Magnetization steps of spins 1/2 on a ring of 4 diamonds

All 12 sites have spin s = 1/2. H = Σ J Sᵢ·Sⱼ over 20 bonds:
J = 1 on the path 1–2–…–12, 1–3, 1–11, 1–12, 2–4, 4–6, 5–7, 7–9, 8–10, 10–12
Bound the lowest energy E(S) of each total spin. With M the total Sᶻ, which M are provably the ground state's in H − hM?

Bounds on E(S) are rounded outwards (lower ones down, upper ones up). Gaps, steps and percentages come from the printed numbers.

The polarized state has E(6) = 20×0.25 = 5. A magnon Σ uᵢS⁻ᵢ lowers this by ε if εuᵢ = Σⱼ J sⱼ(uᵢ − uⱼ). Here Σⱼ J sⱼ is 2 on {1,4,7,10} and 1.5 on {2,3,5,6,8,9,11,12}, which leads to ε(ε − 1)(ε − 2)⁵(ε − 3)(ε² − 3ε + 1)² = 0. The largest ε is 3. Magnons are bosons whose hard cores and SᶻSᶻ repulsion (J > 0) only raise the energy, so E(6 − k) ≥ 5 − 3k, and ε is the saturation field. A mode with this ε has u = 2 on {1,4,7,10} and −1 on {2,3,5,6,8,9,11,12}.

For S = 3, split H − 3M into solvable pieces and their symmetry images, whose minima add up to a lower bound. S(A) sums the spins on the sites A, and a ⊗ b → c gives the sizes of two spins and of their sum. M′ is a piece's own M:
  −S₂·S₃ is least at 1/2 ⊗ 1/2 → 1: −0.25; likewise S₅·S₆, S₈·S₉ and S₁₁·S₁₂
  0.5 S(1,2,3)² − 1.5M′ is least at spin 1/2: 0.5×0.75 − 1.5×(1/2) = −0.375 [8 images]
Bonds in several pieces get their full J: 2×1 − 1 = 1 on 2–3 (and bonds equivalent by symmetry). The pieces' fields total 2×1.5 = 3 on every site. Subtract the squares' s(s+1) terms, 9. The sum is −4×0.25 − 8×0.375 − 9 = −13, so at M = S, E(S) ≥ −13 + 3S.

A moment bound minimizes ⟨H⟩ requiring only ⟨O†O⟩ ≥ 0 for spin polynomials O of a given degree (at degree 3, scalars and vectors on connected sites), and that S² acts as S(S+1) in the moments used. From degree 2 it also uses two facts about a sector's lowest state: ⟨[H, Sᵢ·Sⱼ×Sₖ]⟩ = 0, and ⟨[O, [H, O]]⟩ ≥ 0 for O = Σ c Sᵢ·Sⱼ. At S = 3 the sizes are 7 (<0.1 s), 70 (<0.1 s) and 145 (0.1 s) moments. Certified bounds on E(S), with the pieces retuned for each S:
S | multiplets | magnons ≥ | pieces ≥ | degree 1 ≥ | degree 2 ≥ | degree 3 ≥ | trial ≤
5 | 11 | 2.000 | 2.000 | −4.501 | 1.999 | 1.999 | 2.000
4 | 54 | −1.000 | −1.000 | −7.001 | −0.832 | −0.773 | −0.761
3 | 154 | −4.000 | −4.000 | −9.001 | −3.148 | −3.069 | −3.044
2 | 275 | −7.000 | −6.000 | −8.872 | −4.851 | −4.832 | −4.824
1 | 297 | −10.000 | −6.000 | −8.475 | −5.008 | −4.893 | −4.819
0 | 132 | −13.000 | −6.000 | −7.501 | −5.004 | −5.001 | −4.999

Relative to the spectrum's width, about 5 + 4.999 = 9.999, the worst gaps to the trial energies are 80% for magnons (at S = 0), 12% for pieces (at S = 1), 65% for degree 1 (at S = 5), 1.9% for degree 2 (at S = 1) and 0.74% for degree 3 (at S = 1).

M = S is lowest wherever its trial energy − hS is below the lower bound − hS′ of every other spin S′. That proves these steps below saturation, with their ends rounded inwards:
  M = 0 between h = 0 and (−4.832 + 4.999)/2 ≈ 0.083
  M = 2 between h = (−4.824 + 5.001)/2 ≈ 0.089 and −3.069 + 4.824 = 1.755
  M = 3 between h = −3.044 + 4.832 = 1.788 and −0.773 + 3.044 = 2.271
  M = 4 between h = −0.761 + 3.069 = 2.308 and 2 + 0.761 = 2.761
  M = 5 between h = 2 + 0.773 = 2.773 and 5 − 2 = 3
The widest of these, at 1/3 of the full M, spans 56% of the saturation field. With the upper and lower bounds swapped, the same test shows that S = 1 is never lowest at any h ≥ 0.